TE gap above band 3 of a hexagonal photonic crystal of round holes, with plane group p3

Light in the plane of an infinite crystal obeys −∇·(∇H/ε) = (2πν)² H, for the field perpendicular to the plane, where ν is 1 over the vacuum wavelength. The cell is spanned by two unit vectors 120° apart. With centres in fractional coordinates, ε = 2 in discs of radius 0.18 centred at (0.05, 0.4), (0.35, 0.95) and (0.6, 0.65); and ε = 12 elsewhere. Bound max ν₃(k) and min ν₄(k) over the Brillouin zone.

Bounds, including that on |k|, are rounded outwards (lower ones down, upper ones up). So are the percentages that bound gap/midgap, which come from the printed bounds on ν.

Wave vectors are listed in the reciprocal basis, so exp(2πi G·r) is periodic for integers G = (h, j), and |G|² = (4/3)[h² + hj + j²]. The discs fill f = 3×π×0.18²/(√3/2) ≈ 0.3526 of the cell. So 1/ε has mean 0.2303 and Fourier coefficients (5/12) × f F S, where F = 2J₁(x)/x at x = 2π|G| × radius, and S is the mean of exp(−2πi G·r) over the centres. These are the first few, with each entry calculated from unrounded values:

G | G² | x | F | S | coefficient
(1, 0) | 4/3 | 1.31 | 0.801 | −0.149 − 0.177i | −0.0175 − 0.0208i
(1, 1) | 4 | 2.26 | 0.483 | −0.420 − 0.753i | −0.0298 − 0.0535i
(2, 0) | 16/3 | 2.61 | 0.358 | 0.270 − 0.196i | 0.0142 − 0.0103i
(1, 2) | 28/3 | 3.46 | 0.090 | 0.466 + 0.132i | 0.0062 + 0.0018i
(2, 1) | 28/3 | 3.46 | 0.090 | −0.333 + 0.539i | −0.0044 + 0.0072i
(3, 0) | 12 | 3.92 | −0.017 | 0.616 − 0.056i | −0.0016 + 0.0001i
(2, 2) | 16 | 4.52 | −0.105 | −0.333 + 0.392i | 0.0051 − 0.0060i

Write [g] for a function's matrix in the kept plane waves. Ritz's method, with [1/ε], gives upper bounds. By Cauchy–Schwarz, multiplication by a positive g is at least the operator that is [1/g]⁻¹ on those waves and 0 on the rest. Apply that to g = 1/ε − 1/c, with a constant c > 12. The omitted waves then decouple and see ε = c. So replacing [1/ε] by 1/c + [1/g]⁻¹ gives lower bounds, so long as each omitted wave has |k + G|² ≥ cν².

Symmetry and time reversal leave 1/6 of the zone, a triangle with corners Γ = (0, 0), K′ = (2/3, −1/3) and K = (1/3, 1/3). There |k| ≤ 0.6667, so c = (least omitted |G| − 0.6667)²/0.51², rounded down, serves up to ν = 0.51. The usual inverse rule, [ε]⁻¹, is the limit c → ∞, which has no such guarantee. Where a coarse search puts the edges:

waves | next G² | c | ν₃ at Γ | ν₄ at M = (1/2, 0) | ν₄ by the inverse rule | time
19 | 28/3 | 21.9 | [0.355, 0.439] | [0.382, 0.504] | 0.412 | 6 ms
61 | 76/3 | 73.3 | [0.369, 0.396] | [0.415, 0.452] | 0.418 | 15 ms
199 | 76 | 249 | [0.3707, 0.3801] | [0.420, 0.439] | 0.421 | 0.1 s
595 | 676/3 | 791 | [0.3712, 0.3768] | [0.421, 0.433] | 0.422 | 2.5 s

With 595 waves, the symmetry points and corners have:

k | vacuum ν² | ν₃ | ν₄
Γ | 0, 4/3 (×6) | [0.371, 0.377] | [0.425, 0.435]
M = (1/2, 0) | 1/3 (×2), 1 (×2) | [0.327, 0.333] | [0.421, 0.433]
K′ | 4/9 (×3), 16/9 (×3) | [0.254, 0.261] | [0.478, 0.488]

The quadratic form is convex in k. So on a triangle, the top Ritz value in the centre's three lowest states is greatest at a corner, and bounds ν₃ from above. Five triangles give ν₃ ≤ 0.409:

corners | its ν there
Γ, (1/3, −1/6), (1/6, 1/6) | 0.409, 0.364, 0.364
(1/6, 1/6), (1/3, −1/6), (1/3, 1/12) | 0.348, 0.377, 0.336
(1/6, 1/6), (1/3, 1/12), K | 0.329, 0.337, 0.271
(1/3, −1/6), (1/2, 0), K | 0.398, 0.340, 0.327
(1/3, −1/6), K′, (1/2, 0) | 0.333, 0.274, 0.360

For ν₄, take the lower-bound form, replace it by its tangent in k at the centre, and add a large penalty, of rank three, on its own three lowest states there. The least eigenvalue is then at most ν₄², and concave in k, so it's least at a corner. Five triangles give ν₄ ≥ 0.393, as the worst cell keeps the better bound that the same test gave on a larger cell, from which it was cut:

corners | its ν there | bound kept from a larger cell
Γ, (1/3, −1/6), (1/6, 1/6) | 0.409, 0.421, 0.420 | –
(1/6, 1/6), (1/3, −1/6), K | 0.439, 0.371, 0.457 | 0.393 on Γ, (1/3, −1/6), K
(1/3, −1/6), (1/2, 0), (1/3, 1/12) | 0.426, 0.417, 0.416 | –
(1/3, −1/6), K′, (1/2, 0) | 0.434, 0.469, 0.399 | –
(1/3, 1/12), (1/2, 0), K | 0.427, 0.405, 0.467 | –

Now bisect the worst cell repeatedly, each half keeping its parent's bound if that is better.

triangles | max ν₃ ≤ | min ν₄ ≥ | gap/midgap ≥ | time
1 + 1 | 0.442 | 0.374 | not proved | 1.8 s
5 + 5 | 0.409 | 0.393 | not proved | 10 s
20 + 20 | 0.377 | 0.415 | 9.5% | 40 s
20 + 80 | 0.377 | 0.421 | 11.0% | 130 s

So 0.377 < ν < 0.421 has no TE mode. Conversely ν₃ ≥ 0.3712 at Γ and ν₄ ≤ 0.433 at M = (1/2, 0), which encloses both edges and limits the ratio to 15.4%. Before rounding, the cutoff's uncertainty in those two levels makes up nearly all of the enclosures' combined width. Those two Ritz states hold 91% and 69% of their electric energy where ε = 12.

TM modes fill this gap: band 4 runs from below 0.358 at Γ to above 0.433 at K′.

With 301 waves and other sizes:

radius | max ν₃ | min ν₄
0.15 | [0.352, 0.357] | [0.377, 0.390]
0.17 | [0.363, 0.371] | [0.405, 0.419]
0.19 | [0.380, 0.390] | [0.437, 0.454]
0.21 | [0.405, 0.424] | [0.473, 0.492]

Raising ε anywhere lowers every frequency, so 0.39 < ν < 0.405 stays free of TE modes even if each radius errs independently by up to 0.01.